Ground-state conditions on ⟨ZZ⟩ for the transverse-field Ising antiferromagnet on the stacked maple-leaf lattice, J = (1, 1, 1, 1), h = 3

Spins 1/2 with Pauli matrices X, Y, Z sit on the infinite stacked maple-leaf lattice (identical layers directly above each other). Its 3D cell has six sites (A1 to A6), and A4(0,−1,0) is A4 shifted by (0,−1,0) cells. Each cell's 21 bonds form four symmetry classes:
class 1, J₁ = 1: A1–A2, A1–A5, A2–A5, A3–A4, A3–A6, A4–A6 (in a layer, making triangles)
class 2, J₂ = 1: A1–A4(0,−1,0), A2–A6, A3–A5(−1,0,0) (in a layer, making dimers)
class 3, J₃ = 1: A1–A3(1,0,0), A1–A6(0,−1,0), A2–A3, A2–A4(0,−1,0), A4–A5(−1,0,0), A5–A6 (in a layer, making hexagons)
class 4, J₄ = 1: A1–A1(0,0,1), A2–A2(0,0,1), A3–A3(0,0,1), A4–A4(0,0,1), A5–A5(0,0,1), A6–A6(0,0,1) (between layers, making chains)
H = Σ J ZᵢZⱼ − h Σ Xᵢ counts each bond once, with h = 3. Bound z₂, the mean of ⟨ZZ⟩ over the class-2 bonds, from both sides, for every periodic state that has the least energy per site, e.

Bounds and ranges are rounded outwards (lower ends down, upper ends up). Widths and percentages come from the printed numbers.

Let z₁, z₂, z₃, z₄ be the means of ⟨ZZ⟩ over each class and x that of ⟨X⟩ over the sites. Then e = z₁ + 0.5 z₂ + z₃ + z₄ − 3x. A ground state is stationary, ⟨[H, O]⟩ = 0 for any local O. It is also stable, ⟨P†[H, P]⟩ ≥ 0, as no local operator P can lower its energy (Bratteli–Kishimoto–Robinson). Both conditions are linear in the state, so they survive averaging over symmetries.

Call A1 site 0 and its neighbours A2, A5, A4(0,−1,0), A3(1,0,0), A6(0,−1,0), A1(0,0,1), A1(0,0,−1) sites 1 to 7. Then
  [H, Z₀]/2i = 3Y₀
  [H, Y₀]/2i = −3Z₀ − X₀Z₁ − X₀Z₂ − X₀Z₃ − X₀Z₄ − X₀Z₅ − X₀Z₆ − X₀Z₇
For P = aZ₀ + ibY₀, stability reads a²(3x) + 2ab(3) + b²(3x − 2z₁ − z₂ − 2z₃ − 2z₄) ≥ 0 for all real a and b. So x > 0 and, since |⟨ZZ⟩| ≤ 1, the determinant gives 3x² + 7x ≥ 3. That alone proves x ≥ 0.369.
Stationarity of Y₀Z₁, with equivalent strings merged, is
  −x + 3⟨Y₀Y₁⟩ − 3z₁ − ⟨X₀Z₁Z₂⟩ − ⟨X₀Z₁Z₃⟩ − ⟨X₀Z₁Z₄⟩ − ⟨X₀Z₁Z₅⟩ − 2⟨X₀Z₁Z₆⟩ = 0.

Any state bounds e from above. These repeat a unit along the given cell vectors, perhaps with commuting or disjoint gates on top, so that interval arithmetic can evaluate them on the infinite lattice.
optimized unit | repeated by | e ≤
24 unentangled spins | (1,2,0) (1,0,1) (0,0,2) | −3.2397
twelve spins with 42 commuting gates exp(−iθSᶻSᶻ), one a bond, in local axes | (1,0,0) (0,1,1) (0,0,2) | −3.2987
one 16-site and one 8-site cluster | (1,2,0) (1,0,1) (0,0,2) | −3.2744
one 16-site and one 8-site cluster joined by six 4-site gates | (1,2,0) (1,0,1) (0,0,2) | −3.2930

The matrix ⟨P†Q⟩ over any list of operators is positive semidefinite in every state. A ground state averaged over symmetries keeps its energy, so entries can be equated under translations and 12 point operations, and many vanish or coincide by spin symmetries and time reversal. Optimizing over the remaining entries, or moments, is a semidefinite program, whose dual certificate is verified in interval arithmetic. The list is centred on A1, with 1 included, and reach is the sum of an operator's sites' distances from the centre, in bonds. This positivity uses X, Y, Z to reach 2 (87); H's own bond strings to reach 2 (11); other Pauli strings on bonds to reach 1 (56). Stability uses X, Y, Z to reach 1 (24); bond strings to reach 1 (63). The equations come from those short products O of two listed operators whose commutator needs no new moment. Each row minimizes and maximizes z₂, and also e where no trial energy is assumed.
row | constraints | moments | equations | z₂ | width, of the possible 2 | e | seconds for z₂
1 | positivity, and e at most the unentangled state's | 782 | 0 | −0.451 to 0.372 | 41% | ≥ −3.3955 | 0.5
2 | positivity, and e at most the best trial state's | 782 | 0 | −0.371 to 0.289 | 33% | ≥ −3.3955 | 0.5
3 | positivity and stationarity, with no trial state | 782 | 21 | −1.000 to 1.000 | 100% | −3.3927 to 4.1600 | 0.4
4 | row 3, and stability for P on one site | 782 | 21 | −0.377 to 0.287 | 33% | −3.3927 to −3.0097 | 0.5
5 | row 3, and stability for sums of one-site operators | 782 | 21 | −0.335 to 0.240 | 29% | −3.3927 to −3.1558 | 0.5
6 | row 5, with bond strings in those sums | 1353 | 98 | −0.271 to 0.145 | 21% | −3.3913 to −3.2167 | 2
7 | row 6 without stationarity | 1353 | 0 | −0.313 to 0.194 | 25% | −3.3955 to −3.2067 | 2
8 | row 6, and e at most the best trial state's | 1353 | 98 | −0.246 to 0.145 | 20% | ≥ −3.3913 | 2
9 | row 8 with longer lists | 3455 | 128 | −0.216 to 0.113 | 16% | ≥ −3.3698 | 29

Row 9 takes X, Y, Z to reach 3 (222); H's own bond strings to reach 3 (45); other Pauli strings on bonds to reach 2 (88) for positivity. The trial energy alone (row 2) leaves a window of 0.66, stability and stationarity alone (row 6) leave 0.416, and together (row 8) they leave 0.391. With no wavefunction at all, the conditions prove e ≤ −3.2167, which is weaker than even the unentangled state.

The rows' certificates aren't printed. Row 9 gives the best lower bound on e, and a trial state the best upper one. So −3.3698 ≤ e ≤ −3.2987, which is 0.0590 to 0.1301 below the unentangled state's −3.2397.
The result is −0.216 ≤ z₂ ≤ 0.113, from row 9. The unentangled state has 0.085, and the best trial state has −0.001. Row 8 also bounds other symmetry-averaged means:
mean | proved range
z₁ | −0.266 to −0.040
z₃ | −0.508 to −0.116
z₄ | −0.552 to −0.211
ZZ on A1–A2(0,0,1) (2 steps apart) | −0.016 to 0.263
ZZ on A1–A3(1,0,1) (2 steps apart) | 0.038 to 0.496
ZZ on A1–A4(1,−1,0) (3 steps apart) | −0.589 to 0.475

At other fields, row 6 needs no trial state to give:
h | z₂ | e | width of e's range, relative to its lower end
1 | −0.882 to 0.782 | −2.3005 to −1.2880 | 44%
2 | −0.536 to 0.433 | −2.7238 to −2.2603 | 17%
4 | −0.140 to −0.018 | −4.2319 to −4.1807 | 1.2%
5 | −0.095 to −0.058 | −5.1736 to −5.1539 | 0.38%
7 | −0.064 to −0.055 | −7.1209 to −7.1152 | 0.080%